Finite-size gap criteria for a qutrit chain with a matrix-product ground state

On an infinite chain with the states |0⟩, |1⟩, |2⟩, Ω has amplitudes ⋯A(s₁)A(s₂)⋯, where
A(0) = [[0,1,0], [0,0,−1], [0,0,0]]
A(1) = [[0,0,0], [2,0,0], [0,−1,0]]
A(2) = [[1,0,0], [0,2,0], [0,0,1]]
In H = Σhᵢ, each h projects 3 adjacent sites on the kernel of their density matrix in Ω. Bound the bulk gap Δ.

All bounds are rounded outwards (lower ones down, upper ones up). The percentage width comes from the printed bounds, as does the factor after “at least”, which is rounded down.

The entries of A(s₁)A(s₂)A(s₃) give the 3-site states that occur in Ω:
(1,1): 2|012⟩ + 4|021⟩ + 2|201⟩ + |222⟩
(1,2): |001⟩ + 2|010⟩ + 4|022⟩ + 2|202⟩ + |220⟩
(1,3): −|002⟩ − 2|020⟩ − |200⟩
(2,1): 2|011⟩ + 4|101⟩ + 2|122⟩ + 4|212⟩ + 8|221⟩
(2,2): 2|012⟩ + |021⟩ + 4|102⟩ + 2|120⟩ + 2|201⟩ + 4|210⟩ + 8|222⟩
(2,3): −|010⟩ − |022⟩ − 2|100⟩ − 2|202⟩ − 4|220⟩
(3,1): −2|112⟩ − 4|121⟩ − 2|211⟩
(3,2): −|101⟩ − 2|110⟩ − 4|122⟩ − 2|212⟩ − |221⟩
(3,3): |102⟩ + 2|120⟩ + |210⟩ + |222⟩
They span 9 of 27 dimensions. Products of length 2 span all 3×3 matrices and 3 sites have exactly 9 zero-energy states. So on any longer stretch those differ only by their end indices, and Ω is the infinite chain's only one. The range of h is the orthogonal complement, spanned by these orthogonal vectors (squared norms in brackets):
φ₁ = |000⟩ (1)
φ₂ = |111⟩ (1)
φ₃ = |001⟩ − |100⟩ − |202⟩ + |220⟩ (4); φ₄ = |010⟩ − |022⟩ − |100⟩ + |202⟩ (4); φ₅ = 3|001⟩ + |010⟩ − |022⟩ + 2|100⟩ − |220⟩ (16); φ₆ = 2|001⟩ − 4|010⟩ − |100⟩ + 3|202⟩ (30)
φ₇ = |002⟩ − |200⟩ (2); φ₈ = |002⟩ − |020⟩ + |200⟩ (3)
φ₉ = |011⟩ − |110⟩ + |122⟩ − |212⟩ (4); φ₁₀ = |101⟩ − |110⟩ + |212⟩ − |221⟩ (4); φ₁₁ = 3|011⟩ + |101⟩ + 2|110⟩ − |122⟩ − |221⟩ (16); φ₁₂ = 2|011⟩ − 4|101⟩ − |110⟩ + 3|212⟩ (30)
φ₁₃ = |012⟩ − |201⟩ (2); φ₁₄ = |102⟩ − |210⟩ (2); φ₁₅ = 2|012⟩ − 2|021⟩ − |102⟩ + |120⟩ + 2|201⟩ − |210⟩ (15); φ₁₆ = 9|012⟩ − 4|021⟩ + 18|102⟩ − 8|120⟩ + 9|201⟩ + 18|210⟩ − 20|222⟩ (1290)
φ₁₇ = |112⟩ − |211⟩ (2); φ₁₈ = |112⟩ − |121⟩ + |211⟩ (3)

H² is H plus anticommutators, and only those of overlapping terms can be negative. Projectors obey {h₁,h₂} ≥ −c(h₁ + h₂), where c² is the largest eigenvalue x < 1 of h₁h₂. Its distinct blocks with such an x above 0, with the inner products of the unnormalized vectors:
φ₁|1⟩, φ₃|0⟩, φ₄|0⟩, φ₅|0⟩, φ₆|0⟩, φ₇|2⟩, φ₈|2⟩ against |1⟩φ₁, |0⟩φ₃, |0⟩φ₄, |0⟩φ₅, |0⟩φ₆, |2⟩φ₇, |2⟩φ₈: [[0,1,0,3,2,0,0], [−1,0,1,1,−4,−1,2], [−1,−2,−1,3,−1,0,−1], [2,−2,2,6,−13,1,−1], [−1,4,6,−6,−4,0,−3], [0,0,−1,−1,0,−1,−1], [0,1,−2,−1,−3,1,1]]; (x − 1)⁵(129600x² − 81369x + 12769) = 0; x = 0.319
φ₁|2⟩, φ₇|0⟩, φ₈|0⟩ against |2⟩φ₁, |0⟩φ₇, |0⟩φ₈: [[0,1,1], [−1,0,−1], [1,1,−2]]; (9x − 4)(x − 1)² = 0; x = 4/9
On the 19 states connected to |0011⟩ h₁ and h₂ have ranks 12 and 12; x = 0.319
On the 16 states connected to |0012⟩ h₁ and h₂ have ranks 10 and 10; x = 4/9
So c ≤ 2/3, and likewise 0.988 at distance 2: H² ≥ (1 − 2Σc)H has coefficient −866/375 and fails.

Finite-size criteria. Let εₘ be the least nonzero level of m consecutive terms. Here ε₅ ≥ 0.1250, so for weights wⱼ the translates of (Σwⱼhⱼ)² sum to at least ε₅(Σwⱼ)²H/5, by Cauchy–Schwarz. That sum counts the products of terms n apart with weight qₙ = Σwⱼwⱼ₊ₙ. Compared with q₂H², it lacks only products of commuting terms, which are ≥ 0, and h² = h and {h,h′} ≤ h² + h′² bound its excess.
Knabe's flat weights: w = (1, 1, 1, 1, 1), q = (5, 4, 3, 2, 1), so 3H² + 4H ≥ (5²/5)·0.1250H, which is empty unless ε₅ > 4/5.
Gosset and Mozgunov's j(m + 1 − j): w = (5, 8, 9, 8, 5), q = (259, 224, 154, 80, 25), so 154H² + 245H ≥ (35²/5)·0.1250H, which is empty unless ε₅ > 1.

The transfer map E(X) = ΣA(s)XA(s)ᵀ is [[1,1,0], [4,4,1], [0,1,1]] on X₁₁,X₂₂,X₃₃, [[2,−1], [−2,2]] on X₁₂,X₂₃ (likewise transposed) and 1 on X₁₃ (likewise transposed). From (x − 1)³(x² − 4x + 2)²(x² − 5x − 1) = 0 its top eigenvalue is λ = (5 + √29)/2, with left eigenvector L = diag(1, 1.048, 0.2500) and right R = diag(1, 4.193, 1). The next in modulus is 3.41421, so the correlation length is 2.39.

Upper bound. Superpose, with phases zˣ = e^(ikx), the states in which site x has B in place of A, where B(0) = 2e₂₂, B(1) = 0, B(2) = e₂₁ − e₃₂ in matrix units eᵢⱼ. A term of H feels only the copies with B under it, and each φ with N ≠ 0 contributes (from unrounded λ, L and R, here and below):
φ | N = ⟨φ|BAA + zABA + z²AAB⟩ | tr(N†LNR)/‖φ‖²
φ₁ | −2ze₁₃ | 4.0000
φ₃ | (4z−z²)e₁₁ + (1−6z+2z²)e₂₂ + (1−z)e₃₃ | 49.418 − 41.675 cos k + 4.3944 cos 2k
φ₄ | (−z−z²)e₁₁ + (−2+6z−z²)e₂₂ + (1−2z)e₃₃ | 45.855 − 39.300 cos k + 4.3944 cos 2k
φ₅ | (11z−2z²)e₁₁ + (1−4z+z²)e₂₂ + (−2+3z)e₃₃ | 12.959 − 7.3319 cos k + 0.54930 cos 2k
φ₆ | (8z+3z²)e₁₁ + (−6+24z−6z²)e₂₂ + (3−2z)e₃₃ | 97.462 − 82.873 cos k + 10.547 cos 2k
φ₇ | (4z−z²)e₁₂ + (−1+4z)e₂₃ | 44.546 − 20.963 cos k
φ₈ | (3z−z²)e₁₂ + (1−3z)e₂₃ | 17.469 − 10.481 cos k
φ₉ | (2−z−z²)e₃₁ | 0.37500 − 0.12500 cos k − 0.25000 cos 2k
φ₁₀ | (2−2z−z²)e₃₁ | 0.56250 − 0.25000 cos k − 0.25000 cos 2k
φ₁₁ | (4−z+2z²)e₃₁ | 0.32812 − 0.18750 cos k + 0.25000 cos 2k
φ₁₂ | (−6+16z−3z²)e₃₁ | 2.5083 − 2.4000 cos k + 0.30000 cos 2k
φ₁₃ | (2−8z+z²)e₂₁ + e₃₂ | 36.685 − 25.155 cos k + 2.0963 cos 2k
φ₁₄ | 2z²e₂₁ + (2−4z+z²)e₃₂ | 13.102 − 12.578 cos k + 2.0963 cos 2k
φ₁₅ | (−4+12z)e₂₁ + (3z−z²)e₃₂ | 11.879 − 7.1274 cos k
φ₁₆ | (2+24z−35z²)e₂₁ + (35−24z−2z²)e₃₂ | 2.9332 − 2.5741 cos k − 0.22750 cos 2k
The sum 340.08 − 253.02 cos k + 23.900 cos 2k, over λ³tr(LR) = 790.26, is the energy per site: 0.1404 at k = 0. Copies 0,1,2,3 sites apart overlap by 0.671, 0.259, 0.178, 0.118, and the Fourier sum of all overlaps is the squared norm per site, 2.231. So Δ ≤ 0.0630. The single mode Σₓe^(ikx)(Oₓ − ⟨O⟩)Ω with O = |0⟩⟨2| and k = 0 gives 0.202. Optimizing B on 1, 2, 3, 4 sites (18, 54, 162, 486 parameters, 2 s) gives Δ ≤ 0.0629, 0.0625, 0.0623, 0.0623 at k = 0.

The lower bounds from each length follow, but no length makes a finite-size criterion positive. A semidefinite program also finds a γ for which H² − γH splits into positive m-term pieces and positive distant products, so Δ ≥ γ.
m | largest matrix | εₘ ≥ | unknowns in the program | γ | seconds
3 | 51 | 0.2045 | 458 | 0.0546 | 0.3
4 | 141 | 0.1515 | – | not run | 0.05
5 | 393 | 0.1250 | – | not run | 0.4

So 0.0546 ≤ Δ ≤ 0.0623, a width of 12% of the upper bound. The level ε₅ exceeds Δ by a factor of at least 2.0.

Multiplying A(1) by t and rebuilding h gives these brackets, from γ on 3 terms and B on 3 sites:
t | correlation length | Δ
1/3 | 1.91 | 0.0337 to 0.0354
1/2 | 2.09 | 0.0384 to 0.0410
1 | 2.39 | 0.0546 to 0.0623
2 | 2.49 | 0.0670 to 0.103
3 | 2.46 | 0.0673 to 0.132